Seven quantum particles joined as a network of 12 bonds: bounds from springs

Seven distinguishable particles of mass 1, except that number 5 has mass 2, move in the three-dimensional continuum at zero total momentum. They are bonded along 12, 13, 14, 16, 23, 24, 25, 26, 27, 37, 47, 67, and H = Σpᵢ²/2mᵢ + Σ_bonds v(r), with ħ = 1. Bound the ground-state energy E for v = −1/r and v = r⁴.

Bounds are rounded outwards (lower ones down, upper ones up), and the constants in their formulas in the safe direction; error margins can move even an exact value by one in its last digit. Percentages come from the printed numbers.

If the kinetic energy is at least Σap², with each p conjugate to its bond, then E is at least the sum of the lowest levels e(a) of ap² + v. The naive split divides each particle's 1/2m equally among its bonds. Any springs kr²/2 on the bonds give a split that wastes nothing: if their ground state has ⟨r²⟩ = (3/2)D on a bond, then a = kD²/2 and p = Σₗ⟨rₗ·r⟩pₗ/⟨r²⟩ (optimized Hall–Post). In the tables D, a and e are rounded down in turn, and sums count each bond of a row. For k = 1 the normal modes' z = ω² solve (z − 3)²(z − 4)(z − 6)(2z² − 15z + 8) = 0, and are 0.578, 3, 3, 4, 6, 6.92, so Σω = ΣD ≈ 11.30.
bonds | naive a | D | a
12, 27 | 1/8 + 1/12 = 5/24 | 0.84428 | 0.35640
13, 14, 16, 37, 47, 67 | 1/8 + 1/6 = 7/24 | 0.97510 | 0.47541
23, 24, 26 | 1/12 + 1/6 = 1/4 | 0.91114 | 0.41508
25 | 1/12 + 1/4 = 1/3 | 1.03209 | 0.53260

For v = −1/r, scaling gives e(a) = −0.25/a. The best springs obey k ∝ 1/D^(3/2), solved by iteration (0.08 s) and rounded.
bond | naive e | e at k = 1 | tuned k | D | a | e
12 (×2) | −1.2000 | −0.7015 | 1 | 0.9064 | 0.4107 | −0.6088
13 (×6) | −0.8572 | −0.5259 | 0.75 | 1.0961 | 0.4505 | −0.5550
23 (×3) | −1.0000 | −0.6023 | 0.86 | 1.0002 | 0.4301 | −0.5813
25 | −0.7500 | −0.4694 | 0.55 | 1.3484 | 0.5000 | −0.5000
Summing over bonds gives E ≥ −11.2932 (naive), −6.8347 (k = 1) and −6.7915 (tuned k). Parabolas α + 0.16 kr²/2 that touch v lie above it, so envelope theory gives Σα + (3/2)Σω ≤ −9.0582 + 15.1017 × √0.16, and E ≤ −3.0175. A Gaussian with variances sD has ⟨H⟩ ≤ 3.7755/s − 9.3291/√s, so E ≤ −5.7629 at s = 0.655. Write it as exp(−ρ²/4s). Any function of this hyperradius ρ sees at most −0.83900∇² − 37.903/ρ in 18 dimensions, the operator that reproduces those terms, so E ≤ −5.9249.
Thus −6.7915 ≤ E ≤ −5.9249. Relative to the best upper bound, the three splits fall short by 91%, 15% and 15%, and the envelope misses by 49%. Tuning the springs closes 5% of the gap left at k = 1.

For v = r⁴, scaling gives e(a) ≥ 3.79967 a^(2/3). The best springs obey k ∝ D, solved by iteration (0.08 s) and rounded.
bond | naive e | e at k = 1 | tuned k | D | a | e
12 (×2) | 1.335 | 1.9100 | 0.85 | 0.88760 | 0.33482 | 1.8321
13 (×6) | 1.671 | 2.3145 | 0.96 | 1.00504 | 0.48485 | 2.3450
23 (×3) | 1.507 | 2.1143 | 0.91 | 0.94972 | 0.41039 | 2.0983
25 | 1.826 | 2.4965 | 1 | 1.03987 | 0.54066 | 2.5217
Summing over bonds gives E ≥ 19.043 (naive), 26.5464 (k = 1) and 26.5508 (tuned k). Parabolas α + 3.4 kr²/2 that touch v lie below it, so envelope theory gives Σα + (3/2)Σω ≥ −7.557 + 16.395 × √3.4, and E ≥ 22.673. A Gaussian with variances sD has ⟨H⟩ ≤ 4.0990/s + 171.36 s², so E ≤ 26.886 at s = 0.229. Functions of its hyperradius see at most −0.91089∇² + 0.47601 ρ⁴ in 18 dimensions, so E ≤ 26.798.
Thus 26.5508 ≤ E ≤ 26.798. Relative to the best upper bound, the three splits fall short by 29%, 0.94% and 0.92%, and the envelope misses by 15%. Tuning the springs closes 2% of the gap left at k = 1.